The order of the low levels of H₆⁴⁺ (2 × 3 ladder, R = 3 bohr)

Two electrons move in the continuum around fixed nuclei: H(1), H(2) and H(3) are one row of a square grid of spacing R, and H(4), H(5) and H(6) lie beside them in that order, where R = 3. In atomic units Ĥ = h₁ + h₂ + 1/r₁₂, with h = −∇²/2 − 1/r_H(1) − 1/r_H(2) − 1/r_H(3) − 1/r_H(4) − 1/r_H(5) − 1/r_H(6). Energies omit the nuclear repulsion, 7·1/3 + 4·1/4.243 + 2·1/6 + 2·1/6.708 ≈ 3.908. The point group is D2h, with H(1) at (−1.50, −3.00, 0) and H(2) at (−1.50, 0, 0) and the others placed by symmetry. Levels are numbered 1¹Ag, 2¹Ag, … in each sector. How much of their order can be proved?

Bounds are rounded outwards (lower ones down, upper ones up). Gaps come from the printed numbers.

The states of h below −0.683 are counted by the eigenvalues above 1 of its Birman–Schwinger kernel. Expanding that in 1710 Sturmians, with a bound on the rest, shows that eigenvalue number 34 is at most 0.992, so there are only 33: 9×ag + 5×b₃u + 5×b₂u + 3×b₁g + 4×b₁u + 3×b₃g + 3×b₂g + au. Gaussian orbitals |i⟩ approximate those. Bounds on their residuals prove h ≥ Σ eᵢ|i⟩⟨i| − 0.683(1 − P), where P projects on all 33. These are the main ones used below, with their radius about the centre of charge, their mean inverse distance from each kind of centre (which shows where they sit) and their e:

orbital | √⟨r²⟩ | ⟨1/r_H(1)⟩ | ⟨1/r_H(2)⟩ | e
1ag | 2.05 | 0.31 | 0.64 | −2.1035
1b₃u | 2.36 | 0.31 | 0.68 | −1.8527
1b₂u | 3.15 | 0.42 | 0.33 | −1.8457
2ag | 3.27 | 0.42 | 0.39 | −1.7011
1b₁g | 3.4 | 0.44 | 0.31 | −1.6014
2b₃u | 3.5 | 0.44 | 0.40 | −1.4823
1b₁u | 2.8 | 0.27 | 0.39 | −1.4100

Without repulsion a configuration has its bare energy, the sum of its e. A state with an electron outside P is only known to lie above −2.1035 − 0.683 = −2.7865, a ceiling on every bound from these orbitals. Bazley's projection restores part of the repulsion: by Cauchy–Schwarz, 1/r₁₂ is at least the operator that is (Q r₁₂ Q)⁻¹ on a set Q of configurations and 0 elsewhere, so that replacement lowers every level. Here Q holds all 1089 products, and the true Ĥ in the same space gives upper bounds (46 s). Each gap is relative to the level's distance below the one-electron ion at −2.102.

level | leading configuration (uncertified) | its bare energy | lower | upper | gap
1¹Ag | (1ag)² 86% | −2.1035 − 2.1035 = −4.2070 | −3.810 | −3.796 | 0.83%
1³B₂u | 1ag 1b₂u 96% | −2.1035 − 1.8457 = −3.9492 | −3.685 | −3.678 | 0.44%
1³B₃u | 1ag 1b₃u 97% | −2.1035 − 1.8527 = −3.9562 | −3.654 | −3.645 | 0.58%
1¹B₂u | 1ag 1b₂u 92% | −2.1035 − 1.8457 = −3.9492 | −3.602 | −3.589 | 0.87%
1³Ag | 1ag 2ag 98% | −2.1035 − 1.7011 = −3.8046 | −3.522 | −3.511 | 0.78%
2¹Ag | 1ag 2ag 52% | −2.1035 − 1.7011 = −3.8046 | −3.511 | −3.497 | 1.0%
1¹B₃u | 1ag 1b₃u 73% | −2.1035 − 1.8527 = −3.9562 | −3.504 | −3.480 | 1.7%
1¹B₁g | 1ag 1b₁g 52% | −2.1035 − 1.6014 = −3.7049 | −3.476 | −3.468 | 0.59%
1³B₁g | 1ag 1b₁g 88% | −2.1035 − 1.6014 = −3.7049 | −3.433 | −3.422 | 0.83%
2³B₁g | 1b₃u 1b₂u 87% | −1.8527 − 1.8457 = −3.6984 | −3.418 | −3.409 | 0.69%
3¹Ag | (1b₂u)² 52% | −1.8457 − 1.8457 = −3.6914 | −3.354 | −3.334 | 1.6%
2¹B₃u | 1ag 2b₃u 53% | −2.1035 − 1.4823 = −3.5858 | −3.333 | −3.322 | 0.90%
2³B₂u | 1b₂u 2ag 94% | −1.8457 − 1.7011 = −3.5468 | −3.332 | −3.322 | 0.82%
2³B₃u | 1ag 2b₃u 57% | −2.1035 − 1.4823 = −3.5858 | −3.328 | −3.315 | 1.1%
2¹B₁g | 1b₃u 1b₂u 49% | −1.8527 − 1.8457 = −3.6984 | −3.324 | −3.301 | 1.9%
4¹Ag | (1b₃u)² 61% | −1.8527 − 1.8527 = −3.7054 | −3.314 | −3.284 | 2.5%
3³B₃u | 1b₃u 2ag 63% | −1.8527 − 1.7011 = −3.5538 | −3.261 | −3.244 | 1.5%
3¹B₃u | 1b₂u 1b₁g 43% | −1.8457 − 1.6014 = −3.4471 | −3.215 | −3.182 | 3.1%
1³B₁u | 1ag 1b₁u 95% | −2.1035 − 1.4100 = −3.5135 | −3.209 | −3.199 | 0.91%
3³B₂u | 1b₃u 1b₁g 93% | −1.8527 − 1.6014 = −3.4541 | −3.207 | −3.195 | 1.1%
4³B₃u | 1b₂u 1b₁g 77% | −1.8457 − 1.6014 = −3.4471 | −3.195 | −3.180 | 1.4%

The same calculation puts every other level at −3.178 or above, so exactly 10·1 + 11·3 = 43 states lie lower, counting each level's spin and spatial degeneracy. The proved order is 1¹Ag < 1³B₂u < 1³B₃u < 1¹B₂u < {1³Ag, 2¹Ag, 1¹B₃u} < 1¹B₁g < 1³B₁g < 2³B₁g < 3¹Ag < {2¹B₃u, 2³B₂u, 2³B₃u, 2¹B₁g, 4¹Ag} < 3³B₃u < {3¹B₃u, 1³B₁u, 3³B₂u, 4³B₃u}, with chains of overlapping enclosures in braces. Within braces, 1³Ag lies below 1¹B₃u; 2¹B₃u, 2³B₂u and 2³B₃u lie below 4¹Ag; 1³B₁u lies below 4³B₃u. Repulsion puts 2³B₂u below 4¹Ag, although 1b₂u 2ag starts 0.1586 above (1b₃u)².

Separate Temple–Lehmann bounds with correlated Gaussians narrow 1¹Ag to [−3.799372, −3.798884], 1³B₂u to [−3.679442, −3.679149], 1³B₃u to [−3.646577, −3.646312], 2³B₃u to [−3.3200, −3.3165], 3³B₃u to [−3.2530, −3.2471] and 4³B₃u to [−3.1887, −3.1824]. That also proves that 2¹B₃u and 2³B₂u lie below 2³B₃u; 3³B₂u lies below 4³B₃u.

Where one configuration makes up at least half of both a triplet and a singlet of the same symmetry, the best of these enclosures test Hund's rule. The means are those of the pure configuration in each spin:

configuration | levels | ⟨r₁₂⟩ | ⟨1/r₁₂⟩ | singlet − triplet | lower level
1ag 1b₂u | 1³B₂u, 1¹B₂u | 3.98, 3.05 | 0.285, 0.410 | [0.077149, 0.090442] | triplet
1ag 1b₃u | 1³B₃u, 1¹B₃u | 3.47, 2.25 | 0.324, 0.608 | [0.142312, 0.166577] | triplet
1ag 2ag | 1³Ag, 2¹Ag | 3.70, 3.48 | 0.300, 0.407 | [0.000, 0.025] | undecided
1ag 1b₁g | 1³B₁g, 1¹B₁g | 3.82, 3.72 | 0.295, 0.344 | [−0.054, −0.035] | singlet
1ag 2b₃u | 2³B₃u, 2¹B₃u | 3.78, 3.71 | 0.304, 0.370 | [−0.0165, −0.0020] | singlet